An electron in a layer with an electric field and a Robin wall: local-energy bounds

In effective atomic units, H = −½ d²/dz² + 0.25z acts in the 1D continuum region 0 < z < 3, with ψ = 0 at z = 0 and ∂ψ/∂z = −½ψ at z = 3. The electric force is 0.25, towards the left wall. Bound E, the lowest level, from both sides.

Bounds, including intermediate ones, are rounded outwards (lower ones down, upper ones up). Gaps and shortfalls come from the printed numbers.

Since 0.25z ≥ 0, and the lowest level without it is at least 0.2627, E ≥ 0.2627.

Put z = 3x and write ψ = f(x). On 0 < x < 1,
  Hf = [−2f″ + 27x f]/36.
The boundary conditions are f(0) = 0 and f′(1) = −(3/2)f(1). If f > 0 inside, E lies between the extremes of the local energy e = Hf/f (Barta). For e to stay finite, f needs f″(0) = 0.

For f = a₀ + a₁x + a₂x² + a₃x³ that means a₀ = 0, a₂ = 0 and 3a₀ + 5a₁ + 7a₂ + 9a₃ = 0, so f = 9x − 5x³ = x(9 − 5x²). Then e = (20 + 81x − 45x³)/(108 − 60x²), which is least at x = 0 and greatest at x = 1, so 5/27 ≤ E ≤ 7/6.

Degree 4 allows:
  f = x(8 − 13x² + 7x³) = 8x − 13x³ + 7x⁴,
  f′ = 8 − 39x² + 28x³,
  f″ = −78x + 84x²,
  36·Hf = 156x + 48x² − 351x⁴ + 189x⁵,
  e = (52 + 16x − 117x³ + 63x⁴)/(96 − 156x² + 84x³).
Expand both polynomials in x^j(1 − x)^(4 − j):
j | numerator | denominator | ratio
0 | 52 | 96 | 0.542
1 | 224 | 384 | 0.583
2 | 360 | 420 | 0.857
3 | 139 | 156 | 0.891
4 | 14 | 24 | 0.583
The denominators are positive, so f has no other zero and e is a weighted mean of the ratios. Rows 0 and 3, rounded outwards, prove 0.541 ≤ E ≤ 0.892. Subdivision sharpens that to 0.541 ≤ E ≤ 0.792, with e least at x = 0.

Degree 8 does better:
  f = x(18 − 39x² + 19x³ + 31x⁴ − 40x⁵ + 18x⁶ − 3x⁷) = 18x − 39x³ + 19x⁴ + 31x⁵ − 40x⁶ + 18x⁷ − 3x⁸,
  f′ = 18 − 117x² + 76x³ + 155x⁴ − 240x⁵ + 126x⁶ − 24x⁷,
  f″ = −234x + 228x² + 620x³ − 1200x⁴ + 756x⁵ − 168x⁶,
  36·Hf = 468x + 30x² − 1240x³ + 1347x⁴ − 999x⁵ + 1173x⁶ − 1080x⁷ + 486x⁸ − 81x⁹,
  e = (468 + 30x − 1240x² + 1347x³ − 999x⁴ + 1173x⁵ − 1080x⁶ + 486x⁷ − 81x⁸)/(648 − 1404x² + 684x³ + 1116x⁴ − 1440x⁵ + 648x⁶ − 108x⁷).
Expand both polynomials in x^j(1 − x)^(8 − j):
j | numerator | denominator | ratio
0 | 468 | 648 | 0.72222
1 | 3774 | 5184 | 0.72801
2 | 12074 | 16740 | 0.72127
3 | 20745 | 28548 | 0.72667
4 | 20946 | 28836 | 0.72638
5 | 13105 | 18072 | 0.72515
6 | 5049 | 6948 | 0.72668
7 | 1098 | 1512 | 0.72619
8 | 104 | 144 | 0.72222
Rows 2 and 1, rounded outwards, prove 0.72126 ≤ E ≤ 0.72801. Subdivision sharpens that to 0.72222 ≤ E ≤ 0.72589, with e least at x = 0.

The next level is Δ ≈ 1.08 higher. Polynomials fitted to flatten e about a numerical solution's energy, checked exactly, give:
degree | lower | upper | gap/Δ | seconds
5 | 0.700 | 0.757 | 0.053 | 0.008
7 | 0.7234 | 0.7270 | 0.0033 | 0.01
9 | 0.72523 | 0.72540 | 1.6e-4 | 0.01
11 | 0.7253097 | 0.7253119 | 2.0e-6 | 0.02
14 | 0.7253107765 | 0.7253107807 | 3.9e-9 | 0.03

At E ≈ 0.7253 the eigenfunction's series begins x − 2.18x³ + 1.13x⁴ + 1.42x⁵, and f/18 begins x − 2.17x³ + 1.06x⁴ + 1.72x⁵. The printed f of degree 8 has ⟨z⟩ ≈ 1.755, against 1.755 for the eigenfunction (both uncertified). Its bounds are 0.0034 Δ apart, while its mean energy is only 7.9e-8 Δ above E (from unrounded values). The comparison bound falls short of the best upper bound by 0.43 Δ (potential's minimum).

Local-energy bounds on the same level with ∂ψ/∂z = −σψ at z = 3:
σ | lower | upper
0 | 0.6405 | 0.6406
0.3 | 0.6977 | 0.6978
3 | 0.8442 | 0.8443
∞ (ψ = 0) | 0.9122 | 0.9123